A particle in a polyiamond of 29 triangles

·· ·· ▲A ▼B ▲C ▼D ·· ··
▼E ▲F ▼G ▲H ▼I ▲J ▼K ▲L
▲M ▼N ▲O ▼P ▲Q ▼R ▲S ··
▼T ▲U ▼V ▲W ▼X ▲Y ·· ··
▲Z ▼a ▲b ▼c ·· ·· ·· ··

These equilateral triangles of side 1 are joined along their common edges. Bound the lowest eigenvalue λ₁ of the continuum −∇² with hard walls. How much must be known about the higher levels?

Bounds are rounded outwards (lower ones down, upper ones up), and the tabulated levels μ are rounded down and Ritz values up. Gaps come from the printed bounds.

The area is 29√3/4, so Faber–Krahn gives λ₁ ≥ 1.446. Along the three lattice directions, chord lengths ℓ are at most (5, 4, 4) in H, O and P; (4, 4, 4) in F, G, N and Q; (5, 4, 3) in I and V. Each chord costs at least π²/ℓ², |∇ψ|² is 2/3 of the three squared derivatives' sum, and no triangle, listed or not, has a smaller Σ1/ℓ² than the first, so λ₁ ≥ (2π²/3)(1/25 + 1/16 + 1/16) ≥ 1.085.

Crouzeix–Raviart functions are linear on each triangle and match only at edge midpoints. Their lowest level μ obeys μu = 16u − 4s, where s sums u over the other edges of an edge's two triangles. By Collatz–Wielandt, the largest s/u for any positive u on the 34 inner edges bounds μ from below:

edge | u | s | s/u ≤
AB | 18 | 40 + 25 = 65 | 3.612
AG | 40 | 18 + 55 + 72 = 145 | 3.625
BC | 25 | 18 + 21 + 50 = 89 | 3.560
CD | 21 | 25 + 50 = 75 | 3.572
CI | 50 | 25 + 21 + 75 + 59 = 180 | 3.600
EF | 31 | 55 + 56 = 111 | 3.581
FG | 55 | 40 + 31 + 56 + 72 = 199 | 3.619
FN | 56 | 31 + 55 + 42 + 75 = 203 | 3.625
GH | 72 | 40 + 55 + 75 + 91 = 261 | 3.625
HI | 75 | 50 + 72 + 91 + 59 = 272 | 3.627
HP | 91 | 72 + 75 + 93 + 89 = 329 | 3.616
IJ | 59 | 50 + 75 + 34 + 54 = 213 | 3.611
JK | 34 | 59 + 54 + 10 = 123 | 3.618
JR | 54 | 59 + 34 + 68 + 34 = 195 | 3.612
KL | 10 | 34 | 3.400
MN | 42 | 56 + 21 + 75 = 152 | 3.620
MT | 21 | 42 + 32 = 74 | 3.524
NO | 75 | 56 + 42 + 93 + 81 = 272 | 3.627
OP | 93 | 91 + 75 + 81 + 89 = 336 | 3.613
OV | 81 | 75 + 93 + 59 + 66 = 293 | 3.618
PQ | 89 | 91 + 93 + 68 + 69 = 321 | 3.607
QR | 68 | 54 + 89 + 69 + 34 = 246 | 3.618
QX | 69 | 89 + 68 + 58 + 35 = 250 | 3.624
RS | 34 | 54 + 68 = 122 | 3.589
TU | 32 | 21 + 59 + 35 = 115 | 3.594
UV | 59 | 81 + 32 + 35 + 66 = 214 | 3.628
Ua | 35 | 32 + 59 + 15 + 19 = 125 | 3.572
VW | 66 | 81 + 59 + 58 + 39 = 237 | 3.591
WX | 58 | 69 + 66 + 39 + 35 = 209 | 3.604
Wc | 39 | 66 + 58 + 16 = 140 | 3.590
XY | 35 | 69 + 58 = 127 | 3.629
Za | 15 | 35 + 19 = 54 | 3.600
ab | 19 | 35 + 15 + 16 = 66 | 3.474
bc | 16 | 39 + 19 = 58 | 3.625

So μ ≥ 16 − 4×127/35 = 52/35, from XY. Liu's bound 1/λ₁ ≤ 1/μ + (0.1893h)² allows for what such functions miss on triangles of side h. With h = 1 it gives λ₁ ≥ 1.410. From above, take a continuous piecewise linear ψ with these values on the lattice with h = 1/2, where dots lie on the wall:

             ·   ·   ·   ·   ·
           ·   4   5   2   ·
 ·   ·   ·   7  10   8   ·   ·   ·
   ·   4  10  15  14   9   3   1   ·
     ·  11  17  19  15   8   ·   ·   ·
   ·   9  17  20  18  10   3   ·
 ·   6  13  18  17  11   ·   ·   ·
   ·   7  13  14  10   4   ·
     ·   7   9   7   ·   ·   ·
   ·   2   4   4   ·
 ·   ·   ·   ·   ·

With Σψ² = 4833 and Σψψ′ = 12732 over neighbouring pairs, λ₁ ≤ 32(14499 − 12732)/(14499 + 12732) ≤ 2.077. On finer meshes, the same two methods give:

h | edges | μ | lower | upper | gap/upper | time
1/2 | 155 | 1.7583 | 1.731 | 2.067 | 16% | 10 ms
1/4 | 658 | 1.8389 | 1.831 | 1.952 | 6.2% | 20 ms
1/8 | 2708 | 1.869 | 1.867 | 1.913 | 2.4% | 50 ms
1/16 | 10984 | 1.8819 | 1.881 | 1.899 | 0.95% | 0.5 s (also bounding λ₂ to λ₅)

The finest mesh also proves λ₂ ≥ ρ = 3.82. For a normalized trial state u of energy Λ < ρ and a field σ with div σ = −Λu, let η² = ∫|σ − ∇u|². Lehmann–Goerisch gives 1/λ₁ ≤ 1/Λ + ρη²/(Λ²(ρ − Λ)).

degree | triangles | η² | lower | upper Λ | gap/upper | time
2 | 116 | 0.032 | 1.850 | 1.913 | 3.3% | 10 ms
4 | 116 | 0.0079 | 1.879 | 1.8951 | 0.85% | 20 ms
2 | 256, graded | 0.00452 | 1.8852 | 1.8942 | 0.48% | 20 ms
4 | 396, graded | 3.76×10⁻⁵ | 1.890130 | 1.890205 | 0.0040% | 70 ms

Keep degree 4 without grading, whose lowest Ritz values are 1.896, 3.849, 5.604 and 6.591. With n states, ρ must bound level n + 1 and exceed the n-th of these.

n | source of ρ | ρ | λ₁ ≥ | gap/1.896
1 | two equal discs (Krahn–Szegő) | 2.89 | 1.872 | 1.3%
1 | h = 1/2 | 3.50 | 1.878 | 0.95%
1 | h = 1/4 | 3.72 | 1.879 | 0.90%
1 | h = 1/16 | 3.82 | 1.879 | 0.90%
2 | h = 1/16 | 5.55 | 1.883 | 0.69%
4 | h = 1/16 | 8.20 | 1.884 | 0.63%